Exactly solvable pieces for the SU(5) Heisenberg model on the diamond-decorated Union Jack lattice, J = (1, 1, 1/2, 1/2, 1/2)

SU(5) spins, each with five colours, sit on the infinite Union Jack lattice with every bond replaced by a bonded pair of sites, each joined to both its ends. Its 2D cell has 14 sites (A, B, C1 to C4, D1 to D8), and C1(0,1) is C1 shifted by (0,1) cells. Each cell's 30 bonds form five symmetry classes:
class 1, J₁ = 1: A–C1, A–C1(0,1), A–C2, A–C2(1,0), A–C3, A–C3(1,0), A–C4, A–C4(0,1) (making a connected net)
class 2, J₂ = 1: C1–C4, C2–C3 (making dimers)
class 3, J₃ = 1/2: A–D1, A–D2, A–D3, A–D4, A–D5, A–D6(1,1), A–D7(1,1), A–D8 (making eight-arm stars)
class 4, J₄ = 1/2: B–D1(0,−1), B–D2(0,−1), B–D3(−1,0), B–D4(−1,0), B–D5, B–D6, B–D7, B–D8 (making eight-arm stars)
class 5, J₅ = 1/2: D1–D2, D3–D4, D5–D8, D6–D7 (making dimers)
H = Σ J Pᵢⱼ counts each bond once, and Pᵢⱼ swaps two sites' colours. Bound the ground-state energy per site, e.

Decimal bounds are rounded outwards (lower ones down, upper ones up). Gaps and percentages come from the printed numbers.

Let pₖ be the mean of ⟨P⟩ over class k. The classes have 4/7, 1/7, 4/7, 4/7 and 2/7 bonds per site, so e = (4/7)p₁ + (1/7)p₂ + (2/7)p₃ + (2/7)p₄ + (1/7)p₅. An operator inequality on a small piece, averaged over its symmetry copies, constrains p₁, p₂, p₃, p₄ and p₅ in any state. Minimizing e under such constraints gives a lower bound. A piece's sites are numbered as listed. The sum C of all swaps within a set equals Σ (column − row) over the boxes of its Young diagram, which has at most five rows, and subsets' diagrams combine by the Littlewood–Richardson rule. Diagrams are given by row lengths, in the order of the C terms.

Single bonds allow −1 ≤ p₁, p₂, p₃, p₄, p₅ ≤ 1, so e ≥ −10/7, with the optimum p = (−1, −1, −1, −1, −1).

Stars.
(a) On the eight-arm star {A, C1, C2, C3, C4, C1(0,1), C2(1,0), C3(1,0), C4(0,1)}, P₁₂+P₁₃+P₁₄+P₁₅+P₁₆+P₁₇+P₁₈+P₁₉ = C(1…9) − C(2…9) has minimum −4, at [2⁴,1] [2⁴] (C = −12, −8), [3,2,2,1,1] [3,2,2,1] (C = −8, −4), [3,3,1³] [3,3,1,1] (C = −6, −2) and others, and next −3. Its eight bonds of class 1 give 8p₁ ≥ −4, which the last optimum's −8 violates.
(b) The eight-arm star {B, D5, D6, D7, D8, D1(0,−1), D2(0,−1), D3(−1,0), D4(−1,0)} has the levels of (a). Its eight bonds of class 4 give 8p₄ ≥ −4, which the last optimum's −8 violates.
(c) On the 16-arm star {A, C1, C2, C3, C4, D1, D2, D3, D4, D5, D8, C1(0,1), C2(1,0), C3(1,0), C4(0,1), D6(1,1), D7(1,1)}, the sum of the 16 swaps = C(1…17) − C(2…17) has minimum −4, at [4⁴,1] [4⁴] (C = −4, 0), [5,4,4,3,1] [5,4,4,3] (C = 0, 4), [5,5,3,3,1] [5,5,3,3] (C = 2, 6) and others, and next −3. Its eight class-1 and eight class-3 bonds give 8p₁ + 8p₃ ≥ −4, which the last optimum's −16 violates.
By p₂ ≥ −1, p₅ ≥ −1, (a), (b) and (c), e = (1/7)p₂ + (1/7)p₅ + (1/28)(8p₁) + (1/28)(8p₄) + (1/28)(8p₁ + 8p₃) ≥ −1/7 − 1/7 − 1/7 − 1/7 − 1/7 = −5/7, now at p = (−1/2, −1, 0, −1/2, −1).

Simplices gain nothing, as p = (−1/2, −1, 0, −1/2, −1) still satisfies all 3 inequalities kept for these pieces, which aren't listed here.

Complete multipartite pieces gain nothing, as p = (−1/2, −1, 0, −1/2, −1) still satisfies both inequalities kept for these pieces: 2p₃ + 2p₄ ≥ −4, from equal weights on the square {A, B, D5, D8} (opposite corners first); and 4p₁ ≥ −4, from equal weights on the square {A, A(1,0), C2(1,0), C3(1,0)} (opposite corners first).

Pieces with weighted inner bonds gain nothing, as p = (−1/2, −1, 0, −1/2, −1) still satisfies all 32 inequalities kept for these pieces, which aren't listed here.

Trial states give upper bounds.
A group of n sites, antisymmetrized in n colours, has P = −1 inside. Between groups of n and m sites with s colours in common, ⟨P⟩ = s/(nm).
Colour {A, C1, C2, C3, C4} with 1,2,3,4,5, {B, D5, D6, D7, D8} with 1,2,3,4,5, {D1, D2} with 1,2 and {D3, D4} with 1,2, and repeat in every cell. Then p₁ = (4 × (−1) + 4 × 1/5)/8 = −2/5, p₂ = −1, p₃ = 1/5, p₄ = (4 × (−1) + 4 × 1/5)/8 = −2/5 and p₅ = −1, so e ≤ −4/7 < −0.5714.
Random colours have e = 2/7, and the trial state gains 6/7 on that.

Each row keeps the pieces above it, except in the last column. Gaps run from the exact fractions above to the −4/7 of the trial state, relative to that gain.
pieces added | inequalities kept for these pieces (the strongest for each left side) | e ≥ | gap | e ≥ from these and single bonds
single bonds | 10 | −1.4286 | 100% | −1.4286
stars | 10 | −0.7143 | 17% | −0.7143
simplices | 3 | −0.7143 | 17% | −1.4286
complete multipartite pieces | 2 | −0.7143 | 17% | −1.4286
pieces with weighted inner bonds | 32 | −0.7143 | 17% | −1.4286
Of the inequalities kept in all rows together, 42 aren't printed above, as no bound in the table needs them.

So −0.7143 ≤ e ≤ −0.5714. The trial state leaves slack 0 in p₂ ≥ −1, 0 in p₅ ≥ −1, 4/5 in (a), 4/5 in (b) and 12/5 in (c). Multiplied by 1/7, 1/7, 1/28, 1/28 and 1/28, that is 0%, 0%, 20%, 20% and 60% of the gap of 1/7. With e ≤ −4/7, single bonds and the lettered inequalities force −0.500 ≤ p₁ ≤ 0.000; p₂ ≤ 0.000; −0.500 ≤ p₃ ≤ 0.500; −0.500 ≤ p₄ ≤ 0.000; p₅ ≤ 0.000.

Varying J₃ alone also uses:
  8p₃ ≥ −4, from equal weights on the eight-arm star {A, D1, D2, D3, D4, D5, D8, D6(1,1), D7(1,1)}
The bound is then a broken line:
J₃ | optimal p | e ≥
0 to 1 | (−1/2, −1, 0, −1/2, −1) | −5/7
1 to 2 | (0, −1, −1/2, −1/2, −1) | −3/7 − (2/7)J₃